Two-sided bounds on the ionization energies of HBPH

HBPH is linear, in the order H–B–P–H′ along z. It has B–H = 1.18 Å, B–P = 1.64 Å and P–H′ = 1.39 Å. Ĥ is the Coulomb Hamiltonian of 8 electrons (14 more are frozen) in 9 orbitals: 6σ² 7σ² 2π⁴ of Hartree–Fock (RHF) in cc-pVDZ, and the 5 virtual combinations closest to the STO-3G space. Its rounded integrals define a finite-basis problem, not the continuum one. Energies are in eV, with totals counted from E(RHF) = −366.473 Eh. The Fock levels are 6σ −17.96 (31% on B), 7σ −15.58 (38% on B), 2π −9.17 (70% on P), 8σ 5.96, 3π 6.50 (70% on B), 9σ 15.56 (40% on B) and 10σ 26.19 (42% on B). Percentages are uncertified weights of orbitals on atoms and, below, of vectors in excitations i → a of the RHF determinant (only the largest are listed).

ψ is the lowest of 1436 ¹A₁ states (in C₂v). Bound the vertical ionization energies I₁ ≤ I₂ ≤ …, counted within each symmetry, to ²B₂ and ²A₁ states of HBPH⁺ in the same orbitals, with trial spaces of up to n + 1 holes and n particles (1h, 2h1p, …) and sharp floors under higher levels. Bounds are rounded outwards. Widths are taken from the printed bounds; other table entries, intermediate steps and diagnostics use unrounded values.

As exceptions, the intervals for I + ε and comparisons between bounds come from the printed numbers. In the tables, the Ritz value θ₁ is an upper bound, and so is rounded up.

A converged Temple bound fixes ψ's energy at −2.1658. Counted from there, Ritz values θ_j are upper bounds on I_j. Let W be the Gram matrix of their residuals, with W₁₁ = σ₁². Let β_m be level m + 1, rounded down after an untimed diagonalization and proved by a Cholesky factorization, so that I_(m+1) ≥ β_m. If θ_m < β_m, the eigenvalues of the m×m matrix θ_j δ_jk − W_jk/√((β_m − θ_j)(β_m − θ_k)) are lower bounds on I₁ to I_m (Lehmann; Temple for m = 1).

²B₂ has 1512 states, beginning with 93% 2π hole, 92% 2π² → 3π, 92% 2π² → 3π and 91% 2π² → 3π, and β₁ = 15.70, β₂ = 16.44 and β₃ = 17.62. The bare 2π hole has θ = 9.169 + 2.166, and 12% of its variance is from 2h1p terms; its largest part is 18% 2π³ → 3π². At 4h3p, θ₁ = 9.447, θ₂ = 15.759, W₁₁ = 2.767, W₂₂ = 3.165 and |W₁₂| = 0.4002. Temple gives I₁ ≥ 9.447 − 2.767/(15.70 − 9.447) ≈ 9.00. For m = 2 the diagonal is 9.447 − 2.767/6.993 = 9.05 and 15.759 − 3.165/0.681 = 11.11, and the coupling 0.4002/√(6.993×0.681) = 0.183, so I₁ ≥ 9.03 and I₂ ≥ 11.12.
space | size | ms | θ₁ | σ₁ | I₁ ≥ (m = 1) | I₁ ≥ (m = 2) | I₁ ≥ (m = 3) | I₂ without β₁
1h | 1 | 2 | 11.34 | 8.19 | −4.04 | – | – | –
2h1p | 21 | 6 | 10.93 | 7.33 | −0.34 | – | – | ≤ 17.41
3h2p | 156 | 8 | 9.53 | 2.62 | 8.41 | – | −51.34 | [−10.40, 16.48]
4h3p | 546 | 27 | 9.45 | 1.66 | 9.00 | 9.03 | 9.10 | [13.70, 15.76]
5h4p | 1071 | 160 | 9.408 | 0.514 | 9.365 | 9.370 | 9.375 | [15.41, 15.72]
6h5p | 1407 | 320 | 9.4052 | 0.163 | 9.4009 | 9.4014 | 9.4019 | [15.693, 15.707]
At 6h5p, m = 3 is 1.3 times as tight as Temple. At 3h2p, m = 3 is 54 times looser than Temple.

²A₁ has 1568 states, beginning with 77% 7σ hole, 91% 2π² → 8σ, 50% 2π² → 8σ and 41% 6σ hole, and β₁ = 16.61, β₂ = 17.12 and β₃ = 17.78. The bare 7σ hole has θ = 15.578 + 2.166, and 30% of its variance is from 2h1p terms; its largest part is 31% 7σ 2π² → 3π². At 3h2p, Temple gives I₁ ≥ 14.802 − 3.184²/(16.61 − 14.802) ≈ 9.19.
space | size | ms | θ₁ | σ₁ | I₁ ≥ (m = 1) | I₁ ≥ (m = 2) | I₁ ≥ (m = 3)
1h | 2 | 5 | 17.75 | 8.74 | – | – | –
2h1p | 28 | 7 | 16.21 | 7.35 | −118 | – | –
3h2p | 170 | 9 | 14.81 | 3.18 | 9.19 | – | −103
4h3p | 568 | 28 | 14.66 | 2.26 | 12.04 | 7.54 | 10.79
5h4p | 1106 | 160 | 14.564 | 0.550 | 14.415 | 14.445 | 14.469
6h5p | 1452 | 380 | 14.561 | 0.296 | 14.517 | 14.526 | 14.533
At 6h5p, m = 3 is 1.6 times as tight as Temple. At 3h2p, m = 3 is 21 times looser than Temple.

The best bounds, including those from β, compare with Koopmans' theorem (ε is the Fock level, as rounded) as follows, for the distinct tabulated levels enclosed to within 2 eV:
state | largest part | I | width/I | Koopmans' −ε | I + ε
1 ²B₂ | 93% 2π hole | [9.4019, 9.4052] | 0.035% | 9.17 | [0.2319, 0.2352]
1 ²A₁ | 77% 7σ hole | [14.533, 14.561] | 0.19% | 15.58 | [−1.047, −1.019]
2 ²B₂ | 92% 2π² → 3π | [15.70, 15.707] | 0.045% | – | –